Low levels of an attractive power law, bounded by tangent power laws

In the continuum in three dimensions, H = −∇² + V(r) (ħ = 1, mass ½), with V(r) = −1/r^(1/3). A level (n,ℓ) has n radial nodes and angular momentum ℓ. Bound (0,0), (0,1), (0,2), (1,1), (0,3), (1,2), (0,4), (2,1) and (3,0), with errors relative to each level's binding energy.

Bounds are rounded outwards (lower ones down, upper ones up). Errors and gaps come from the printed numbers.

Here V′ = 1/(3r^(4/3)) is positive, and V″ = −4/(9r^(7/3)). If V is a convex function of h(r), each tangent c + a h lies below V and bounds every level from below, by min–max. Concavity gives upper bounds. Any contact radius t is valid. The tables round the best t, and give the tangent's a and c, the level in the potential a h, and the bound that results. Errors are measured from the middle of the node count's intervals, in the last table.

For h = −1/r, rV″ + 2V′ = 2/(9r^(4/3)) is positive, so V is convex in h. Then a = t^(2/3)/3 and c = −2/(3t^(1/3)). The Coulomb levels give E ≥ c − 0.25a²/N², with N = n + ℓ + 1. This is best where t³V′ = t^(5/3)/3 equals 2N².
level | N | t | a | c | level of a h | lower | error
(0,0) | 1 | 2.9 | 0.6779 | −0.4675 | −0.1149 | −0.583 | 6.0%
(0,1) | 2 | 6.7 | 1.1847 | −0.3536 | −0.0877 | −0.442 | 3.1%
(0,2) | 3 | 11 | 1.6487 | −0.29976 | −0.07551 | −0.3753 | 2.0%
(1,1) | 3 | 11 | 1.649 | −0.2998 | −0.0755 | −0.376 | 6.4%
(0,3) | 4 | 15.5 | 2.0722 | −0.26738 | −0.06709 | −0.3345 | 1.5%
(1,2) | 4 | 15.5 | 2.072 | −0.2674 | −0.0671 | −0.335 | 4.7%
(0,4) | 5 | 20 | 2.456 | −0.24560 | −0.06032 | −0.3060 | 1.2%
(2,1) | 4 | 15.5 | 2.072 | −0.2674 | −0.0671 | −0.335 | 8.1%
(3,0) | 4 | 15.5 | 2.072 | −0.2674 | −0.0671 | −0.335 | 12%

For h = r², rV″ − V′ = −7/(9r^(4/3)) is negative, so V is concave in h. Then a = 1/(6t^(7/3)) and c = −7/(6t^(1/3)). The oscillator gives E ≤ c + M√a, with M = 4n + 2ℓ + 3. This is best where t³V′ = t^(5/3)/3 equals 0.5M².
level | M | t | a | c | level of a h | upper | error
(0,0) | 3 | 4.8 | 0.0042883 | −0.6916 | 0.1965 | −0.495 | 10%
(0,1) | 5 | 8.8 | 0.001042 | −0.5651 | 0.1614 | −0.403 | 6.0%
(0,2) | 7 | 13.2 | 0.0004047 | −0.4937 | 0.1408 | −0.352 | 4.4%
(1,1) | 9 | 17.8 | 0.00020147 | −0.4468 | 0.1277 | −0.319 | 9.7%
(0,3) | 9 | 17.8 | 0.00020147 | −0.4468 | 0.1277 | −0.319 | 3.2%
(1,2) | 11 | 23 | 0.0001108 | −0.4102 | 0.1158 | −0.294 | 8.1%
(0,4) | 11 | 23 | 0.00011079 | −0.41024 | 0.11578 | −0.2944 | 2.6%
(2,1) | 13 | 28 | 0.00007001 | −0.3842 | 0.1088 | −0.275 | 11%
(3,0) | 15 | 33 | 0.00004771 | −0.3637 | 0.1036 | −0.260 | 13%

For h = −1/√r, rV″ + 3V′/2 = 1/(18r^(4/3)) is positive, so V is convex in h. Then a = 2t^(1/6)/3 and c = −1/(3t^(1/3)). By scaling, E ≥ c + ε a^(4/3), where ε is a node-count bound for −∇² − 1/√r.
level | ε | t | a | c | level of a h | lower | error
(0,0) | −0.43805 | 3.4 | 0.81750 | −0.22168 | −0.33484 | −0.5566 | 1.2%
(0,1) | −0.28662 | 7.2 | 0.92640 | −0.17262 | −0.25884 | −0.4315 | 0.65%
(0,2) | −0.22151 | 11.5 | 1.0016 | −0.14768 | −0.22198 | −0.3697 | 0.44%
(1,1) | −0.20981 | 12.6 | 1.01696 | −0.14325 | −0.21457 | −0.3579 | 1.3%
(0,3) | −0.18401 | 16 | 1.05827 | −0.13228 | −0.19844 | −0.3308 | 0.35%
(1,2) | −0.17682 | 17.2 | 1.0711 | −0.12913 | −0.19378 | −0.3230 | 1.0%
(0,4) | −0.15918 | 21 | 1.107334 | −0.120820 | −0.182359 | −0.30318 | 0.27%
(2,1) | −0.16942 | 18.6 | 1.0852 | −0.12581 | −0.18893 | −0.3148 | 1.6%
(3,0) | −0.16171 | 20 | 1.09837 | −0.12280 | −0.18326 | −0.3061 | 2.2%

For h = ln r, rV″ + V′ = −1/(9r^(4/3)) is negative, so V is concave in h. Then a = 1/(3t^(1/3)) and c = −(1 + ln(t)/3)/t^(1/3). By scaling, E ≤ c + a[ε − ½ ln a], where ε is a node-count bound for −∇² + ln r.
level | ε | t | a | c | level of a h | upper | error
(0,0) | 1.0444 | 3.7 | 0.21552 | −0.9285 | 0.3905 | −0.538 | 2.1%
(0,1) | 1.6412 | 7.6 | 0.16954 | −0.85248 | 0.42869 | −0.4237 | 1.2%
(0,2) | 2.0134 | 11.9 | 0.146003 | −0.79959 | 0.43443 | −0.3651 | 0.81%
(1,1) | 2.151 | 14 | 0.138304 | −0.77991 | 0.43430 | −0.3456 | 2.2%
(0,3) | 2.2842 | 16.4 | 0.13120 | −0.76060 | 0.43292 | −0.3276 | 0.62%
(1,2) | 2.3875 | 18.6 | 0.12581 | −0.74518 | 0.43077 | −0.3144 | 1.7%
(0,4) | 2.4972 | 21 | 0.12082 | −0.73030 | 0.42939 | −0.3009 | 0.49%
(2,1) | 2.491 | 21 | 0.12082 | −0.73030 | 0.42864 | −0.3016 | 2.7%
(3,0) | 2.5958 | 24 | 0.11556 | −0.7139 | 0.4247 | −0.289 | 3.5%

A validated node count gives the true levels. They are shown with the gap between the best bounds above and the uncertified mean radius:
level | E between | envelope gap | ⟨r⟩
(0,0) | −0.54975 and −0.54974 | 3.4% | 4.25
(0,1) | −0.42872 and −0.42871 | 1.8% | 8.22
(0,2) | −0.36807 and −0.36806 | 1.2% | 12.6
(1,1) | −0.35331 and −0.35330 | 3.5% | 15.6
(0,3) | −0.32965 and −0.32964 | 0.97% | 17.2
(1,2) | −0.31982 and −0.31981 | 2.7% | 20.4
(0,4) | −0.302376 and −0.302375 | 0.75% | 22.0
(2,1) | −0.30984 and −0.30983 | 4.3% | 23.6
(3,0) | −0.29959 and −0.29958 | 5.7% | 26.8

Of the eight steps between these levels in order of energy, the envelopes prove (0,0) < (0,1), (0,1) < (0,2), (0,2) < (1,1), (1,1) < (0,3) and (0,3) < (1,2). Convexity in −1/r itself (Baumgartner–Grosse–Martin) puts (1,1) above (0,2), (1,2) above (0,3), (2,1) above (1,2) and (3,0) above (2,1), in fact by 0.015, 0.0098, 0.010 and 0.010. Concavity in r² puts (1,1) below (0,3) and (1,2) below (0,4), in fact by 0.024 and 0.017.